A two-electron GaN quantum dot in a magnetic field

Two electrons move in a continuous plane with ħω₀ = 5 meV of parabolic confinement and a perpendicular field of 10 T. GaN is modelled by one band with m* = 0.2, dielectric constant 9.5 and |g*| = 2, taking 1 hartree = 27211.4 meV and μ_B = 0.057884 meV/T as exact. Is the ground state a singlet or a triplet?

Bounds on ε, on energies and on the fields at which levels change order are rounded outwards (lower ones down, upper ones up). Percentages come from the printed bounds.

In meV, ½ħω_c = 0.057884 × 10/0.2 = 2.89420, ħω = √(5² + 2.89420²) = 5.77723, and the effective hartree is 27211.4 × 0.2/9.5² = 60.3023. So the relative motion is p² + r²/4 + λ/r with λ = √(60.3023/5.77723) = 3.23078. If λ/r raises its lowest level of angular momentum m by ε, the energy is 5.77723(2 + m + ε) − 2.89420m, less 2 × 0.057884 × 10 = 1.1577 for the triplets of odd m. Only m ≥ 0 can win.

In the free state, Bazley gives ε ≥ min(λ/⟨r⟩, 2), and first order ε ≤ λ⟨r⟩/(2m + 1). The tangent 1/r ≥ 3/2a − r²/2a³ leaves an oscillator.
m | ⟨r⟩ | Bazley | a | tangent | first order
0 | √(π/2) | 2.000 | 2 | 2.4231 + 1(√0.1923 − 1), so 1.861 | 4.050
1 | (3/2)√(π/2) | 1.718 | 2.4 | 2.0192 + 2(√0.5326 − 1), so 1.478 | 2.025
2 | (15/8)√(π/2) | 1.374 | 2.7 | 1.7949 + 3(√0.6717 − 1), so 1.253 | 1.519

Now let f be that state times n powers of r. Rayleigh–Ritz gives upper bounds, and the inner projection λ/r ≥ λ|g⟩⟨g|r|g⟩⁻¹⟨g|, on the functions g = (free Hamiltonian − energy)f, gives lower ones.
m | at λ = 0 | simple bounds | n = 8
0 | 11.554 | [23.108, 34.953] | [25.68148, 25.68149]
1 | 13.280 | [23.205, 24.979] | [23.43848, 23.43849]
2 | 17.321 | [25.258, 26.097] | [25.50160, 25.50161]
The tangent at a = 3 puts m = 3 above 25.424 even with the Zeeman term, and rises by about 2.1 for each further m. So the ground state is the m = 1 triplet, with the m = 2 singlet 2.06311 to 2.06313 meV higher. Of the listed m, the simple bounds would leave m = 0 and 1 open.

The first five m have these energies at other fields, where a higher m may lie lower.
B (T) | ħω | λ | m = 0 | m = 1 | m = 2 | m = 3 | m = 4
0 | √(25 + 0²) = 5.000 | 3.473 | [22.875, 22.876] | [24.369, 24.370] | [27.575, 27.576] | [31.494, 31.495] | [35.763, 35.764]
2.5 | √(25 + 0.7236²) = 5.052 | 3.455 | [23.066, 23.067] | [23.566, 23.567] | [26.378, 26.379] | [29.330, 29.331] | [33.213, 33.214]
5 | √(25 + 1.447²) = 5.205 | 3.404 | [23.623, 23.624] | [23.172, 23.173] | [25.665, 25.666] | [27.738, 27.739] | [31.327, 31.328]
15 | √(25 + 4.341²) = 6.622 | 3.018 | [28.659, 28.660] | [24.748, 24.749] | [26.599, 26.600] | [25.865, 25.866] | [29.024, 29.025]
20 | √(25 + 5.788²) = 7.649 | 2.808 | [32.199, 32.200] | [26.716, 26.717] | [28.511, 28.512] | [26.664, 26.665] | [29.910, 29.911]
30 | √(25 + 8.683²) = 10.02 | 2.453 | [40.100, 40.101] | [31.679, 31.680] | [33.655, 33.656] | [29.889, 29.890] | [33.619, 33.620]

These selected pairs of levels provably change order:
m | n | between (T) | width/upper end | time
0 and 1 | 2 | 2.51 and 10.86 | 77% | 0.39 s
0 and 1 | 3 | 3.793 and 3.816 | 0.60% | 0.21 s
0 and 1 | 4 | 3.80282 and 3.80291 | 0.0024% | 0.20 s
0 and 1 | 6 | 3.80284 and 3.80285 | 0.00026% | 0.17 s
1 and 3 | 8 | 19.75087 and 19.75088 | 5.1×10⁻⁵% | 0.26 s